A donor beside a square quantum well

An electron between hard walls at z = 0 and 0.75 has H = ½p² − 1/r, with r measured from z = −0.1875 on the axis, in effective atomic units. In the continuum, enclose E, the second level with L_z = 0, measured from (8/9)π².

Bounds are rounded outwards (lower ones down, upper ones up), with the costs Δ rounded down, and θ and the lowest K up. Percentages come from the printed bounds, and the one after “at most” is rounded up.

With ρ the distance in the plane, 1/r ≤ 1/ρ gives the two-dimensional level n = 3/2, E ≥ −2/9.

Subband n is sin(nπz/0.75). The next six subbands, 2, 3, 4, 5, 6 and 7, cost 3, 8, 15, 24, 35 and 48 times (8/9)π² more than the lowest, or at least Δ = 26.3, 70.1, 131, 210, 307 and 421. Hydrogen's ground state gives ⟨1/r⟩ ≤ √(2⟨K⟩) for the whole kinetic energy K. The ratio of that bound to K's excess over the threshold falls as K grows. So in the higher subbands it is greatest at their lowest K, about 35.1, where it's √70.2/26.3 ≤ θ = 0.32. So 0.68Δ is left after the attraction. Let V(ρ) be the elements of 1/r from the lowest subband, with V₁ the diagonal one. Keeping that subband alone, the planar well of depth V₁ bounds E from above. Completing a square with each higher subband's remaining cost gives the deeper well W = V₁ + ΣV²/(0.68Δ), which bounds it from below. The table shows three of the V. Its W sums five, unrounded, and charges the rest of the variance to the sixth Δ.
ρ | 1/ρ | V₁ | V to 2 | V to 3 | V to 4 | variance of 1/r | W | 0.92/ρ + 0.022
0.03 | 33.3 | 1.90 | 0.49 | 0.15 | 0.089 | 0.28 | 1.91 | 30.7
0.06 | 16.7 | 1.88 | 0.49 | 0.15 | 0.085 | 0.27 | 1.90 | 15.4
0.1 | 10.0 | 1.86 | 0.46 | 0.13 | 0.077 | 0.24 | 1.87 | 9.22
0.2 | 5.00 | 1.75 | 0.39 | 0.093 | 0.052 | 0.16 | 1.76 | 4.62
0.5 | 2.00 | 1.34 | 0.18 | 0.015 | 0.012 | 0.031 | 1.34 | 1.86
0.9 | 1.11 | 0.941 | 0.062 | −0.0017 | 0.0038 | 0.0038 | 0.941 | 1.04
2 | 0.500 | 0.481 | 0.0084 | −9.2e-4 | 6.0e-4 | 7.1e-5 | 0.481 | 0.482
3 | 0.333 | 0.327 | 0.0027 | −3.4e-4 | 2.0e-4 | 7.2e-6 | 0.327 | 0.329
7 | 0.143 | 0.142 | 2.2e-4 | −3.0e-5 | 1.7e-5 | 4.9e-8 | 0.142 | 0.153
10 | 0.100 | 0.0998 | 7.6e-5 | −1.1e-5 | 6.0e-6 | 5.9e-9 | 0.0998 | 0.114
The last column is proved to exceed W, so E ≥ −0.022 − 0.92²/(2·1.5²) ≥ −0.211. The mean squared separation along z is 0.5625·(31/48 − 0.5/π²) ≈ 0.3348, so far out V₁ ≈ 1/ρ − 0.167/ρ³.

Fine staircases put V₁'s level between −0.142768 and −0.142575, so E ≤ −0.142575. All the V² add up to the variance of 1/r in the lowest subband, so W's sum can stop after a few terms, with the remainder charged to the next Δ:
terms | next Δ | lower | gap/binding | seconds
0 | 26.3 | −0.142882 | 0.22% | 0.7
1 | 70.1 | −0.142878 | 0.21% | 0.7
2 | 131 | −0.142878 | 0.21% | 0.7
3 | 210 | −0.142878 | 0.21% | 0.7
5 | 421 | −0.142878 | 0.21% | 0.8
So one subband misses at most 0.22% of the binding energy, which is taken at the upper bound. The staircases' own error is 64% of the last gap.

The one-subband state has ⟨ρ⟩ ≈ 5.33 and ⟨V₁⟩ ≈ 0.251, and ⟨V²⟩/Δ is 0.0019/26.3 ≈ 7.2e-5 for 2, 7.8e-5/70.1 ≈ 1.1e-6 for 3, 2.7e-5/131 ≈ 2.1e-7 for 4, 4.4e-6/210 ≈ 2.1e-8 for 5 and 2.5e-6/307 ≈ 8.1e-9 for 6 (uncertified).

Moving the donor (at the centre only odd n couple):
its z | θ | lower | upper | gap/binding
0.375 | 0.18 | −0.19152 | −0.19038 | 0.60%
9/32 | 0.32 | −0.18879 | −0.18667 | 1.1%
0.1875 | 0.32 | −0.17980 | −0.17737 | 1.4%
0.09375 | 0.32 | −0.16777 | −0.16643 | 0.81%
0 | 0.32 | −0.157449 | −0.156827 | 0.40%
−0.1875 | 0.32 | −0.142878 | −0.142575 | 0.21%